A particle in a convex heptagon

The vertices are A(0, 0), B(5, 0), C(8, 3), D(4, 8), E(3, 8), F(1, 7) and G(0, 4). Bound the lowest eigenvalue λ of the continuum −∇² with hard walls.

Bounds are rounded outwards (lower ones down, upper ones up), and mean energies are rounded up. Gaps and errors come from the printed bounds.

Each side has a linear function d that vanishes on it, and a point's distance from it is d/|∇d|.

side | function | length | value at (3, 4) | length/distance
AB | d₁ = y | 5 | 4 | 5/4
BC | d₂ = y + 5 − x | 3√2 | 6 | 1
CD | d₃ = 52 − 5x − 4y | √41 | 21 | 41/21
DE | d₄ = 8 − y | 1 | 4 | 1/4
EF | d₅ = x + 13 − 2y | √5 | 8 | 5/8
FG | d₆ = 3x + 4 − y | √10 | 9 | 10/9
GA | d₇ = x | 4 | 3 | 4/3

The area is S = 46, the perimeter P = 26.044, and the last column adds up to Q = 7.5218. As 4d₁ + d₃ + 5d₇ = 52, the inradius is R ≤ 52/(4 + √41 + 5) ≤ 3.376. With j = 2.4048255… the first zero of J₀, the classical inequalities for convex regions give:

name | inequality | bound
Hersch | λ ≥ (π/2R)² | 0.2164
Makai | λ ≥ (πP/4S)² | 0.1977
Faber–Krahn | λ ≥ πj²/S | 0.3949
Pólya–Szegő | λ ≤ j²Q/2S | 0.4729
Pólya | λ ≤ (πP/2S)² | 0.7910

Next, |∇ψ|² = (1/2)(∂xψ − ∂yψ)² + (1/2)(∂xψ + ∂yψ)². The longest chords in these directions are (11/2)×(1, −1) (between F and (13/2, 3/2)) and (52/9)×(1, 1) (between A and (52/9, 52/9)). On a chord t×v, the squared derivative along v costs at least π²/t², so λ ≥ π²(2/121 + 81/5408) ≥ 0.3109.

Barta's bound is the infimum of −∇²φ/φ for a positive φ. With φ = d₁^0.5 d₂^0.6 d₃^0.9 d₄^0.1 d₅^0.6 d₆^0.1 d₇^0.9 that ratio is

0.25/d₁² + 0.48/d₂² + 3.69/d₃² + 0.09/d₄² + 1.2/d₅² + 0.9/d₆² + 0.09/d₇² − 0.6/(d₁d₂) + 3.6/(d₁d₃) + 0.1/(d₁d₄) + 1.2/(d₁d₅) + 0.1/(d₁d₆) − 1.08/(d₂d₃) + 0.12/(d₂d₄) + 2.16/(d₂d₅) + 0.48/(d₂d₆) + 1.08/(d₂d₇) − 0.72/(d₃d₄) − 3.24/(d₃d₅) + 1.98/(d₃d₆) + 8.1/(d₃d₇) − 0.24/(d₄d₅) − 0.02/(d₄d₆) − 0.6/(d₅d₆) − 1.08/(d₅d₇) − 0.54/(d₆d₇).

Exact Bernstein coefficients on 9 triangles show it to be at least 0.286. At (3, 3.9), where d = (3.9, 5.9, 21.4, 4.1, 8.2, 9.1, 3), it is 0.2873. This bound is below Faber–Krahn's.

Crouzeix–Raviart elements prove λ₂ ≥ 0.987, so Temple's bound is mean − variance/(0.987 − mean). The trial states are d₁d₂d₃d₄d₅d₆d₇ times a polynomial. The mean energy and variance below belong to the polynomial that is best for Temple, and Rayleigh's upper bound has its own.

degree | terms | mean | variance | Temple | Rayleigh | gap/Rayleigh | time
0 | 1 | 0.5201 | 0.0994 | 0.3072 | 0.5201 | 41% | 10 ms
1 | 3 | 0.5012 | 0.08793 | 0.3201 | 0.4734 | 32% | 10 ms
2 | 6 | 0.4972 | 0.0775 | 0.3389 | 0.4456 | 24% | 10 ms
4 | 15 | 0.5090 | 0.07286 | 0.3565 | 0.4303 | 17% | 20 ms
6 | 28 | 0.5064 | 0.06695 | 0.3670 | 0.4252 | 14% | 40 ms
8 | 45 | 0.5020 | 0.06165 | 0.3748 | 0.4235 | 11% | 70 ms

Lehmann–Goerisch with 871 quintic finite-element functions gives 0.4221691 ≤ λ ≤ 0.4221698. Measured from the latter, Temple's error at degree 8 is about 36 times Rayleigh's. At G, with 161.6°, ψ grows as r^1.11, but these polynomials as r².